Testing nine moments of four fermion modes

The c are fermion operators, and n = c†c. Does any state have these means?
  (a) ⟨n₁⟩ = 0.64, ⟨n₃⟩ = 0.68, ⟨n₄⟩ = 0.18, ⟨n₁n₃⟩ = 0.52, ⟨n₂n₃⟩ = 0.38, ⟨n₂n₄⟩ = 0, ⟨c†₃c₄⟩ = 0.3, ⟨n₂c†₃c₄⟩ = 0.1, ⟨c†₁c†₂c₄c₃⟩ = 0.14
  (b) ⟨n₁⟩ = 0.3, ⟨n₃⟩ = 0.45, ⟨n₄⟩ = 0.55, ⟨n₁n₃⟩ = 0.2, ⟨n₂n₃⟩ = 0.2, ⟨n₂n₄⟩ = 0.45, ⟨c†₃c₄⟩ = −0.2, ⟨n₂c†₃c₄⟩ = −0.3, ⟨c†₁c†₂c₄c₃⟩ = −0.05
  (c) ⟨n₁⟩ = 0.4, ⟨n₃⟩ = 0.5, ⟨n₄⟩ = 0.6, ⟨n₁n₃⟩ = 0, ⟨n₂n₃⟩ = 0.1, ⟨n₂n₄⟩ = 0.5, ⟨c†₃c₄⟩ = −0.3, ⟨n₂c†₃c₄⟩ = −0.2, ⟨c†₁c†₂c₄c₃⟩ = −0.2
  (d) ⟨n₁⟩ = 0.1, ⟨n₃⟩ = 0.5, ⟨n₄⟩ = 0.95, ⟨n₁n₃⟩ = 0.05, ⟨n₂n₃⟩ = 0, ⟨n₂n₄⟩ = 0.45, ⟨c†₃c₄⟩ = 0.05, ⟨n₂c†₃c₄⟩ = 0, ⟨c†₁c†₂c₄c₃⟩ = 0

(a) For A = x₁·c†₂c₃ + x₂·c†₂c₄ + x₃·c†₃c₁ with real x, every state has ⟨A†A⟩ = xᵀMx ≥ 0 (the G condition). Here Mᵢⱼ is the real part of ⟨Oᵢ†Oⱼ⟩, for the operators O in A. The given means are real, so the adjoint of each operator has the same mean:
  M₁₁ = ⟨n₃⟩ − ⟨n₂n₃⟩; M₁₂ = ⟨c†₃c₄⟩ − ⟨n₂c†₃c₄⟩; M₁₃ = 0
  M₂₂ = ⟨n₄⟩ − ⟨n₂n₄⟩; M₂₃ = ⟨c†₁c†₂c₄c₃⟩
  M₃₃ = ⟨n₁⟩ − ⟨n₁n₃⟩
With the given numbers, M = [[0.3, 0.2, 0], [0.2, 0.18, 0.14], [0, 0.14, 0.12]]. No principal 2 × 2 minor is negative. Completing squares,
  50xᵀMx = (5/3)(3x₁ + 2x₂)² + (7/3)(x₂ + 3x₃)² − 15x₃².

The squared forms are independent, so a negative coefficient makes xᵀMx negative for some x, and no state has these means. For example, A = c†₂c₃ − c†₂c₄ + c†₃c₁ demands ⟨n₁⟩ + ⟨n₃⟩ + ⟨n₄⟩ − 2⟨c†₃c₄⟩ − ⟨n₁n₃⟩ − ⟨n₂n₃⟩ − ⟨n₂n₄⟩ + 2⟨n₂c†₃c₄⟩ − 2⟨c†₁c†₂c₄c₃⟩ ≥ 0, but 0.64 + 0.68 + 0.18 − 2·0.3 − 0.52 − 0.38 + 2·0.1 − 2·0.14 = −0.08.

(b) With the given numbers, M = [[0.25, 0.1, 0], [0.1, 0.1, −0.05], [0, −0.05, 0.1]]. Completing squares,
  20xᵀMx = (1/2)(−x₂ + 2x₃)² + (1/6)(4x₁ + 3x₂)² + (7/3)x₁².

No square has a negative coefficient, which proves nothing by itself. But the means are those of −|1100⟩ + 2|1010⟩ + |1001⟩ − 2|0110⟩ + 3|0101⟩ + |0011⟩ (created in the order of the modes), of squared norm 20.

(c) With the given numbers, M = [[0.4, −0.1, 0], [−0.1, 0.1, −0.2], [0, −0.2, 0.4]]. Completing squares,
  10xᵀMx = (−x₂ + 2x₃)² + (1/4)(4x₁ − x₂)² − (1/4)x₂².

No state has these means: A = c†₂c₃ + 3c†₂c₄ + c†₃c₁ demands ⟨n₁⟩ + ⟨n₃⟩ + 9⟨n₄⟩ + 6⟨c†₃c₄⟩ − ⟨n₁n₃⟩ − ⟨n₂n₃⟩ − 9⟨n₂n₄⟩ − 6⟨n₂c†₃c₄⟩ + 6⟨c†₁c†₂c₄c₃⟩ ≥ 0, but 0.4 + 0.5 + 9·0.6 + 6·(−0.3) − 0.1 − 9·0.5 − 6·(−0.2) + 6·(−0.2) = −0.1.

(d) With the given numbers, M = [[0.5, 0.05, 0], [0.05, 0.5, 0], [0, 0, 0.05]]. Completing squares,
  20xᵀMx = x₃² + (1/10)(10x₁ + x₂)² + (99/10)x₂².

The means pass, and are those of −|1010⟩ − |1001⟩ + 3|0101⟩ + 3|0011⟩, of squared norm 20.